A moment bootstrap for the extended Hubbard model on the square lattice of staggered dimers at n = 1

Spin-½ electrons move on an infinite two-dimensional lattice with sites A and B in each cell. Each cell's bonds, with the far end's cell offset in brackets, are of three types:
  α (dimers): A–B, with t = 1, V = 1
  β (between dimers): B–A(1,0), B–A(0,1), with t = 0.3, V = 0.3
  γ (between dimers): B–A(1,1), with t = 0.3, V = 0.3
Each site has four bonds.

  H = Σ_bonds [−t T_ij + V q_i q_j] + Σ_sites (U/2) q_i²,

with T_ij = Σ_σ (c†_iσ c_jσ + h.c.) and q_i = n_i − 1. Here U = 5. There is n = 1 electron per site, and e is the ground-state energy per site. Which families of operators raise the lower bound on e most?

Bounds on e are rounded outwards (lower ones down, upper ones up). Gaps and percentages come from the rounded bounds.

For any operators O_a, the matrix ⟨O_a† O_b⟩ is positive semidefinite. The expectation values (moments) of a ground state averaged over the symmetries of H, particle–hole included, obey this. So the least energy of all symmetric moments that do, and that have the given density, is a lower bound, which a sum of squares certifies. Sites are named by position, so B10 is site B of cell (1,0). The equation of motion
  [c↑(A11), H] = −0.3 [c↑(B00) + c↑(B01) + c↑(B10)] + 5(n↓(A11) − ½) c↑(A11) − c↑(B11) + 0.3 [q(B00) + q(B01) + q(B10)] c↑(A11) + q(B11) c↑(A11)
suggests which O to try.

Positive density matrices on single bonds, kept throughout, give e ≥ −1.2770. At that optimum the amplitudes g = ⟨c†_i↑ c_j↑⟩ around a site have Σg² = 4 × 0.463² ≈ 0.857, above Pauli's limit ⟨n↑⟩(1 − ⟨n↑⟩) = 0.500 × 0.500 ≈ 0.250. Operators are taken from windows: those of radius 0 to 2, counted in bonds, around the sites A00 B00 A01 hold 3, 10 and 21 sites. Taking as O every c_i and c†_i in the largest window gives −0.7703. That optimum has Σg² = 0.307² + 2 × 0.171² + 0.191² ≈ 0.189. The site is empty, spin up, spin down or doubly occupied with probabilities 0.0526, 0.4474, 0.4474 and 0.0526, for which Cauchy–Schwarz allows 0.4474(√0.0526 + √0.0526)² ≈ 0.094, so no state has these moments. Adding b_iσ = (2n_i,−σ − 1)c_iσ gives −0.5585. With windows of radius 0, 1 and 2 this bound is −0.8835, −0.5658 and −0.5585.

Upper bounds come from trial states. Uncorrelated sites, filled at random so as to minimize just the on-site terms, have energy 0. A Hartree–Fock state (local spins up to 0.43, hardly any net spin) gives e ≤ −0.2977. Separate strips holding 5/6 of the bonds, in matrix-product states of bond dimension 120, give e ≤ −0.4357. A gap is the distance from a lower bound to −0.4357, relative to the energy 0.4357 gained over the uncorrelated sites.

Each round now tries every remaining family and keeps the best. One-site operators fill the window of radius 2, and the others that of radius 1, which has 12 bonds. Here a pair i, j is a bond; a triple i, j, k is any three connected sites; l is two bonds from i; S is the spin. Adjoints and all spin components are included. The 4-site ρ is the density matrix of the sites B00 A01 B01 A11. A ground state also has ⟨[H, O]⟩ = 0, which is tried for number-conserving O of low degree whose equation needs no new moments. Each entry is the rise of the rounded lower bound, in percent of the distance 0.1228 from −0.5585 to the upper bound, and 0 stands for anything under 0.05.
family | new moments at first | round 1 | round 2 | round 3 | round 4
{n_i, n_i², S_i, c†_i c_j} | 234 | 55.7 | 0.2 | 1.3 | 0.2
{c_i c_i, c_i c_j} | 82 | 0 | 0 | 0 | 0
q_i c_j | 141 | 73.5 | kept | kept | kept
S_i c_j | 183 | 28.5 | 10.6 | kept | kept
c†_i c_j c_j | 138 | 3.2 | 6.0 | 3.0 | 1.1
S_i S_j | 70 | 0 | 0 | 0 | 0
q_i q_j | 28 | 0 | 0 | 0 | 0
c_i c_j c_k | 321 | 0 | 0 | 0.7 | 0.7
q_i c_l | 248 | 0.6 | 2.9 | 3.7 | kept
S_i c_l | 344 | 5.3 | 3.2 | 2.0 | 2.4
4-site ρ | 260 | 41.1 | 0.7 | 2.3 | 0.4
⟨[H, O]⟩ = 0 | 0 | no equations | 0.2 | 0.4 | 0.4
Once q_i c_j is in, the gain from q_i c_l grows from 0.6% to 2.9%. Most of what {n_i, n_i², S_i, c†_i c_j} offered in round 1 is also supplied by q_i c_j. Most of what 4-site ρ offered in round 1 is also supplied by q_i c_j.

In the ladder each row adds to those above it. The last columns are some uncertified means at one optimum. Sums and limits use their unrounded values.
added | moments | largest matrix | seconds for this solve alone | lower bound | gap | q_i² | T_ij on α | T_ij on β | T_ij on γ | S_i·S_j on β | Σg² | its Cauchy–Schwarz limit
bonds only | 19 | 4 | <0.1 | −1.2770 | 193% | 0.311 | 1.852 | 1.852 | 1.852 | −0.517 | 0.857 | 0.214
c_i | 36 | 21 | <0.1 | −0.7703 | 77% | 0.105 | 1.227 | 0.684 | 0.763 | −0.410 | 0.189 | 0.094
b_i | 77 | 42 | <0.1 | −0.5585 | 28% | 0.196 | 1.459 | 0.293 | 0.300 | −0.232 | 0.149 | 0.158
q_i c_j | 218 | 66 | <0.1 | −0.4682 | 7.5% | 0.153 | 1.339 | 0.229 | 0.240 | −0.232 | 0.122 | 0.130
S_i c_j | 468 | 90 | 0.3 | −0.4552 | 4.5% | 0.160 | 1.381 | 0.178 | 0.191 | −0.058 | 0.125 | 0.134
q_i c_l | 906 | 124 | 0.6 | −0.4506 | 3.4% | 0.158 | 1.383 | 0.166 | 0.178 | −0.057 | 0.125 | 0.133
S_i c_l | 1598 | 158 | 3 | −0.4477 | 2.8% | 0.158 | 1.393 | 0.149 | 0.161 | −0.027 | 0.126 | 0.133
A spin with four neighbours has Σ_j S_i·S_j ≥ −1.5. In the row 'q_i c_j', a site holds a spin with probability 0.846, which allows −1.269, yet the sum is −1.312. The later rows respect this to 0.01.

From the bound −0.4477 after round 4, leaving out q_i c_j costs 0.0741; c_i costs 0.0483; b_i costs 0.0328; S_i c_j costs 0.0137; q_i c_l costs 0.0050; S_i c_l costs 0.0029.

The gap 0.0120 of the best bound splits among the terms of H by the difference of their uncertified means:
term | coefficient per site | mean in the bound | in the best trial state | part of the gap
q_i² | 2.5 | 0.15824 | 0.15376 | −0.0112
T_ij on α bonds | −0.5 | 1.39272 | 1.40676 | −0.0070
q_i q_j on α bonds | 0.5 | −0.14470 | −0.14498 | −0.0001
T_ij on β bonds | −0.3 | 0.14913 | 0.08172 | 0.0202
q_i q_j on β bonds | 0.3 | −0.01230 | −0.00260 | 0.0029
T_ij on γ bonds | −0.15 | 0.16129 | 0.12312 | 0.0057
q_i q_j on γ bonds | 0.15 | −0.01274 | −0.00370 | 0.0014
These approximate parts add up to 0.0119.

Result: −0.4477 ≤ e ≤ −0.4357, a gap of 2.8%. The best mean-field energy found, −0.2977, is too high by 0.1380 to 0.1500.